Quantum Max Cut on a graph with 7 vertices and 11 edges

On 7 qubits, hᵢⱼ = (1 − SWAPᵢⱼ)/2 projects on a singlet. Bound the top eigenvalue λ of Σ hᵢⱼ over the 11 edges 1–2, 1–5, 2–3, 2–5, 2–7, 3–4, 3–6, 4–5, 4–7, 5–6, 6–7.

Bounds are rounded outwards (lower ones down, upper ones up). Percentages come from the printed bounds, and the share of λ that the matching achieves is rounded down.

Any state's score bounds λ from below. A maximum cut, {1,3,5,7} | {2,4,6}, misses 1–5, and scores 10/2 as a product state. Singlets on the matching 2–7, 3–6, 4–5 leave 1/4 on the other edges, and score 3 + 8/4 = 5.

From above, a star of d edges has Σh ≤ (d+1)/2, so the positive parts of 2⟨h⟩ − 1 form a fractional matching. Its dual, yᵢ + yⱼ ≥ 1 with y = 1/2 on every vertex, gives λ ≤ (11 + 3.5)/2 = 7.25.

Squares of Hermitian operators are nonnegative, and expand by h² = h and {hᵢⱼ, hᵢₖ} = (hᵢⱼ + hᵢₖ − hⱼₖ)/2. Images are under the 8 symmetries generated by (4 6) and (2 5)(3 4)(6 7).
  (10 − 4h₁₂ − 5(h₂₃ + h₂₇) − 2h₂₅)² = 100 − 40h₁₂ − 47.5(h₂₃ + h₂₇) − 22h₂₅ − 10(h₁₃ + h₁₇) − 4h₁₅ − 5(h₃₅ + h₅₇) − 12.5h₃₇, weight 3, 2 images
  (2 − (h₂₃ + h₃₄ + h₃₆))² = 4 − 2(h₂₃ + h₃₄ + h₃₆) − 0.5(h₂₄ + h₂₆ + h₄₆), weight 72, 4 images
  (3 − 2(h₁₂ + h₁₅ + h₂₅))² = 9 − 6(h₁₂ + h₁₅ + h₂₅), weight 26
The weighted sum is ≥ 0, with constant 2×3×100 + 4×72×4 + 26×9 = 1986. Dropping non-edges, each coefficient of −h should reach 288:
  1–2, 1–5: 3×40 + 3×4 + 26×6 = 288
  2–3, 2–7, 4–5, 5–6: 3×47.5 + 72×2 = 286.5, short by 1.5 each
  2–5: 2×3×22 + 26×6 = 288
  3–4, 3–6, 4–7, 6–7: 2×72×2 = 288
Since h ≤ 1, λ ≤ (1986 + 6)/288 < 6.9167.

Diagonalization certifies 6.58433 ≤ λ ≤ 6.58434. Measured from the lower end, the stars are 10% off and these squares 5.0%. At level k of a hierarchy, a semidefinite program finds the best sum of squares of degree-k polynomials in Paulis or swaps:
  Pauli level 1 (7 moments): λ ≤ 9.7063, 47% off
  swap level 1 (30 moments): λ ≤ 6.6195, 0.53% off
  Pauli level 2 (30 moments): λ ≤ 6.5863, 0.030% off
  swap level 2 (50 moments, 0.3 s): λ ≤ 6.58434, <0.001% off

Uncertified ⟨h⟩ at swap level 1 (in brackets, the top eigenstate), for one edge of each symmetry class: 0.39 (0.35) on 1–2, 0.66 (0.67) on 2–3, 0.56 (0.60) on 2–5, 0.66 (0.65) on 3–4. The relaxation puts 7.596 on the 21 pairs within {1…7}, where a total spin ≥ 1/2 allows (7 − 1)(7 + 3)/8 = 7.5. That constraint alone gives 6.5885, closing 88% of the gap.

Total spin 7/2 scores 0. For each lower total spin S, the top eigenvalue, and its bound from swap level 1 with ⟨hS²⟩ = S(S+1)⟨h⟩ imposed:
  S = 5/2, irrep [6,1], dimension 7 − 1 = 6: x/2 ≈ 3.207, where x² − 10x + 23 = 0; bound 3.208
  S = 3/2, irrep [5,2], dimension 21 − 7 = 14: x/2 ≈ 5.399, where x³ − 22x² + 148x − 292 = 0; bound 5.409
  S = 1/2, irrep [4,3], dimension 35 − 21 = 14: x/2 ≈ 6.584, where x³ − 29x² + 269x − 797 = 0; bound 6.589
Only S = 1/2 has a bound reaching λ.

By the printed squares alone, the matching achieves 5/6.9167 ≥ 72.2% of λ. With an integral matching the star formula would read (11 + 3)/2 = 7, and the squares prove that too.